Casimir bounds for a Heisenberg magnet on an infinite decorated chain of five sites per cell

Site i has spin sᵢ and spin vector Sᵢ (ħ = 1). H is the sum of h over all shifts of the site numbers by multiples of 5. Enclose the ground-state energy per cell, e₀, for
  (a) h = 3S₁·S₂ + 3S₁·S₃ + 5S₁·S₄ + S₂·S₅ + 3S₂·S₆ + S₄·S₆ + 5S₅·S₇ + S₅·S₈, with all spins 3/2
  (b) h = 3S₁·S₂ + 3S₁·S₃ + S₁·S₄ + 3S₂·S₅ + 3S₂·S₆ + S₄·S₆ + S₅·S₇ + 3S₅·S₈, with spin 5/2 on sites 1, 2 and 4; 1/2 on sites 3 and 5
  (c) h = S₁·S₂ + S₁·S₃ + S₁·S₄ + S₂·S₅ + S₂·S₆ + S₄·S₆ + S₅·S₇ + S₅·S₈, with all spins 1
  (d) h = S₁·S₂ + S₁·S₃ + S₁·S₄ + S₂·S₅ + S₂·S₆ + S₄·S₆ + S₅·S₇ + S₅·S₈, with spin 1/2 on sites 1, 2, 3 and 5; 5/2 on site 4

Bounds are rounded outwards (lower ones down, upper ones up). Percentages come from the rounded numbers as printed.

(a) Giving each term its own lowest eigenvalue, e₀ ≥ −165/2. Larger blocks can do better, and the addition of angular momenta solves some of them. Translates of a term count as the same term.

If the spins of two groups of sites add up to p ≥ q, the scalar product of their spin vectors is at least −q(p + 1). Allowing stars (a site with some of its neighbours), write h as the sum of the left sides in
  2S₁·S₄ ≥ −2·(3/2)·(5/2) = −15/2
  4S₇·S₅ ≥ −4·(3/2)·(5/2) = −15
  2S₆·(S₂ + S₇ + S₈ + S₉) ≥ −2·(3/2)·7 = −21
  S₆·(S₂ + S₄ + S₇ + S₈ + S₉) ≥ −(3/2)·(17/2) = −51/4
  S₅·(S₂ + S₇ + S₈) ≥ −(3/2)·(11/2) = −33/4
The shared terms add up: 2 + 2 + 1 = 5 for S₁·S₄; 4 + 1 = 5 for S₅·S₇; 2 + 1 = 3 for S₂·S₆, S₁·S₂, S₁·S₃. So e₀ ≥ −129/2 = −64.5. Allowing bipartite blocks (two groups with every bond between them) gains nothing.

For an upper bound, take the state, repeated every five sites, with
  S₂ + S₈ + S₉ (spin 9/2) and S₆ coupled to spin 3 down, with scalar product −33/4 and ⟨S₂ᶻ⟩ = ⟨S₈ᶻ⟩ = ⟨S₉ᶻ⟩ = −11/8, ⟨S₆ᶻ⟩ = 9/8
  S₅ᶻ = 3/2
In a group of sites at its largest spin p, Sᵢ acts as sᵢ/p times the group's spin, and an inner bond gives sᵢsⱼ. The moments follow from a rule: if spins p and q are coupled to total spin S with Sᶻ = S, the first has the mean z component [S(S+1) + p(p+1) − q(q+1)]/(2S + 2). A bond between separate factors of the state gives ⟨Sᵢᶻ⟩⟨Sⱼᶻ⟩. This gives ⟨h⟩ = 3·(9/8)·(−11/8) + 3·(−11/4) + 5·(−11/4) + (−11/8)·(3/2) + 3·(−11/4) + (−11/8)·(9/8) + 5·(3/2)·(−11/8) + (3/2)·(−11/8) = −407/8 = −50.875.

Hence −64.5 ≤ e₀ ≤ −50.875, a gap of 27% of the trial energy's depth below the spectrum's mean (at 0).

(b) Term by term, e₀ ≥ −169/2.

Allowing stars, write h as the sum of the left sides in
  S₆·(S₂ + S₄ + S₇ + S₈ + S₉) ≥ −(5/2)·(23/2) = −115/4
  S₂·(S₁ + S₅ + S₆) ≥ −(5/2)·(13/2) = −65/4
  S₇·(S₅ + S₆ + S₁₀ + S₁₁) ≥ −(5/2)·7 = −35/2
  2S₈·(S₅ + S₆) ≥ −2·(1/2)·4 = −4
  S₅·(S₂ + S₈) ≥ −(1/2)·4 = −2
Here 1 + 1 + 1 = 3 for S₂·S₆, S₁·S₂, S₂·S₅; 1 + 2 = 3 for S₁·S₃; 2 + 1 = 3 for S₅·S₈. So e₀ ≥ −137/2 = −68.5. Allowing bipartite blocks gains nothing.

For an upper bound, take the state, repeated every five sites, with
  S₁ᶻ = −5/2, S₂ᶻ = S₄ᶻ = 5/2, S₃ᶻ = 1/2, S₅ᶻ = −1/2
This gives ⟨h⟩ = 3·(−5/2)·(5/2) + 3·(−5/2)·(1/2) + (−5/2)·(5/2) + 3·(5/2)·(−1/2) + 3·(5/2)·(−5/2) + (5/2)·(−5/2) + (−1/2)·(5/2) + 3·(−1/2)·(1/2) = −119/2 = −59.5.

Hence −68.5 ≤ e₀ ≤ −59.5, a gap of 15% of the trial energy's depth below the spectrum's mean (at 0).

(c) Term by term, e₀ ≥ −16.

Allowing stars, write h as the sum of the left sides in
  S₆·(S₂ + S₄ + S₇ + S₈ + S₉) ≥ −1·6 = −6
  S₅·(S₂ + S₇ + S₈) ≥ −1·4 = −4
So e₀ ≥ −10. Allowing bipartite blocks gains nothing.

For an upper bound, take the state, repeated every ten sites, with
  S₂ + S₇ + S₈ (spin 3) and S₅ coupled to spin 2 up, with scalar product −4 and ⟨S₂ᶻ⟩ = ⟨S₇ᶻ⟩ = ⟨S₈ᶻ⟩ = 8/9, ⟨S₅ᶻ⟩ = −2/3
  S₁ᶻ = S₁₀ᶻ = S₆ᶻ = −1, S₃ᶻ = S₄ᶻ = S₉ᶻ = 1
Two cells give e₀ ≤ [(−1)·(8/9) − 1 − 1 − 4/3 + (8/9)·(−1) − 1 − 4/3 − 4/3 + (−1)·(8/9) + (−1)·(8/9) − 1 + (8/9)·(−1) + (8/9)·(−1) − 1 + (−1)·(8/9) − 1]/2 = −73/9 ≤ −8.1111.

Hence −10 ≤ e₀ ≤ −8.1111, a gap of 23% of the trial energy's depth below the spectrum's mean (at 0).

(d) Term by term, e₀ ≥ −8.

Allowing stars, write h as the sum of the left sides in
  S₆·(S₂ + S₄ + S₇ + S₈ + S₉) ≥ −(1/2)·(15/2) = −15/4
  S₅·(S₂ + S₇ + S₈) ≥ −(1/2)·(5/2) = −5/4
So e₀ ≥ −5. Allowing bipartite blocks gains nothing.

For an upper bound, take the state, repeated every ten sites, with
  S₁₀ and S₇ + S₁₂ + S₁₃ (spin 3/2) coupled to spin 1 down, with scalar product −5/4 and ⟨S₇ᶻ⟩ = ⟨S₁₂ᶻ⟩ = ⟨S₁₃ᶻ⟩ = −5/12, ⟨S₁₀ᶻ⟩ = 1/4
  S₄ + S₉ (spin 5) and S₆ coupled to spin 9/2 down, with scalar product −3 and ⟨S₄ᶻ⟩ = ⟨S₉ᶻ⟩ = −27/11, ⟨S₆ᶻ⟩ = 9/22
  S₁ᶻ = S₅ᶻ = 1/2, S₈ᶻ = −1/2
Two cells give e₀ ≤ [(1/2)·(−5/12) + (1/2)·(−5/12) + (1/2)·(−27/11) + (−5/12)·(1/2) + (−5/12)·(9/22) − 3/2 + (1/2)·(−5/12) + (1/2)·(−1/2) + (9/22)·(−5/12) + (9/22)·(−1/2) − 3/2 − 5/12 + (−5/12)·(1/2) + (−27/11)·(1/2) − 5/12 − 5/12]/2 = −205/48 ≤ −4.2708.

Hence −5 ≤ e₀ ≤ −4.2708, a gap of 17% of the trial energy's depth below the spectrum's mean (at 0). A ring of 10 sites gives −4.853 (uncertified).